A two-dimensional exciton moving across a magnetic field

An electron and a hole with mass ratio m_h/m_e = 1 have pseudomomentum K = 0.5 across a field B = 0.5, which puts their guiding centres K/B = 1 apart. In units with reduced mass and Coulomb coupling 1, their relative motion has H = ½p² + 0.03125(x − 1)² + 0.03125y² − 1/r. Enclose E, the lowest level with even parity under y → −y, in the 2D continuum.

Bounds, including intermediate ones, are rounded outwards (lower ones down, upper ones up), and each ε up to which W ≥ 0 is proved is rounded down. Gaps and percentages come from the printed numbers.

Expanded, H = H₀ − 1/r with H₀ = ½p² + 0.03125r² − 0.0625x + 0.03125. Its normal modes have Ω = 0.25 along x; Ω = 0.25 along y. So its spectrum in the sector starts at E₀ = 0.25.

Dropping the harmonic terms leaves the Coulomb level n = 1/2, so E ≥ −2. Giving 0.498p² to the attraction puts its level n = 1/2 at −2/0.996. Then H₀ − 0.498p² starts at 0.25·√0.004 ≥ 0.015. Together, E ≥ −1.994. From above, the trial function e^(−λr) with n, abs(m) = 1/2, 0 has ⟨H⟩ = 0.5λ² − 2λ + 0.03125 + (3/64)/λ², and λ = 2 gives E ≤ −1.957.

To prove E ≥ ε, show that H − ε has no negative eigenvalue. For a share t of the kinetic energy, write H − ε = [t(p² + λ²)/2 − 1/r] + W. The bracket is diagonal in the Sturmians, which are Coulomb functions with the common exponent λ and ⟨1/r⟩ = 1. Its entries are tλn − 1, with n = radial nodes + |m| + ½, so only the first few are negative. If W ≥ 0, then W ≥ WP(PWP)⁻¹PW for any projector P (Aronszajn), and with P on a few Sturmians that leaves a finite matrix. For one function φ, with w = ⟨s, Wφ⟩ on each Sturmian s, the determinant changes sign, so that one negative eigenvalue is lifted, if ⟨φ, Wφ⟩ + Σw²/(tλn − 1) < 0. Sturmians left out of a table have w = 0.

Take t = 0.99, λ = 2 and ε = −1.958. Then H₀ − 0.495p² starts at 0.25·√0.01 ≥ 0.025000. That is at least ε + tλ²/2 = 0.022, so W ≥ 0. For the single Sturmian φ with n, abs(m) = 1/2, 0,
  Wφ = [0.01/r − 0.01075 + 0.03125r² − 0.0625x]φ.
The table has each operator's element between s and φ at λ = 1. By scaling, w is their sum with the weights −0.01075/2 = −0.005375, 0.03125/2³ ≈ 0.0039063 and −0.0625/2² = −0.015625, plus 0.01 for s = φ.
s (n, abs(m)) | overlap | r² | x | w | tλn − 1 | w²/(tλn − 1)
1/2, 0 | 1/2 | 3/4 | 0 | 0.01024 | −0.01 | −0.01049
3/2, 0 | −1/2 | −9/4 | 0 | −0.006102 | 1.97 | 1.9e-5
3/2, 1 | 0 | 0 | 3/4 | −0.01172 | 1.97 | 7.0e-5
5/2, 0 | 0 | 9/4 | 0 | 0.008789 | 3.95 | 2.0e-5
5/2, 1 | 0 | 0 | −√3/4 | 0.006766 | 3.95 | 1.2e-5
7/2, 0 | 0 | −3/4 | 0 | −0.002930 | 5.93 | 1.4e-6
The last column and ⟨φ, Wφ⟩ = 0.01024 add up to −1.3e-4 < 0. That lifts the bracket's only negative entry, so E ≥ −1.958.

Now P takes all Sturmians with n ≤ N. The upper bound is Rayleigh–Ritz's in the same shells, with its own λ, and both are checked in interval arithmetic.
N | functions | λ | t | lower | upper | gap/binding | seconds, given λ
1/2 | 1 | 2 | 0.99 | −1.957508 | −1.95703 | 2.2e-4 | 0.03
3/2 | 3 | 1.8 | 0.99997 | −1.9574803 | −1.957443 | 1.7e-5 | 0.02
5/2 | 6 | 2 | 0.99 | −1.95747785 | −1.9574751 | 1.2e-6 | 0.03
9/2 | 15 | 2 | 0.99 | −1.9574777492 | −1.9574777455 | 1.7e-9 | 0.03
The binding energy obeys 2.2074777455 ≤ E₀ − E ≤ 2.2074777492, and relative gaps use its lower end. The earlier lower bounds fall short of the best upper one by 1.9% (free atom), 1.7% (shared kinetic energy) and 0.024% (one-function projection).

Perturbation theory from −2 adds 11/256 at first order, and −1.516e-4 (|m| = 0) and −3.204e-4 (|m| = 1) at second order. Its total, −1.9575033, is below the best lower bound by 0.0012% of the binding energy.

At N = 3/2 and λ = 1.8, a small t leaves more Sturmians with tλn < 1, and a large t makes W ≥ 0 fail sooner:
t | 1/(tλ) | W ≥ 0 is proved up to ε = | lower
0.1 | 5.56 | 0.075 | none found
0.2 | 2.78 | −0.101 | none found
0.5 | 1.11 | −0.634 | −1.957551
0.99997 | 0.556 | −1.619 | −1.9574803
0.99998 | 0.556 | −1.619 | −1.9574803

The best Ritz function's moments (uncertified), with the first trial's in brackets, are ⟨1/r⟩ ≈ 4.02 (4.00), ⟨x²⟩ ≈ 0.183 (0.188), ⟨y²⟩ ≈ 0.183 (0.188) and ⟨x⟩ ≈ 0.00969 (0). The weights of abs(m) = 0 and 1 are 0.99986 and 1.4e-4.

Other levels, bounded the same way:
sector | level | lower | upper | level − E ≥ | ≤
odd in y | 1 | −0.0069 | −0.0068 | 1.9505 | 1.9507

Varying K/B, which leaves E₀ the same:
K/B | binding at least | at most
0.1 | 2.2381 | 2.2382
0.6 | 2.2272 | 2.2273
1 | 2.2074 | 2.2075
1.3 | 2.1861 | 2.1862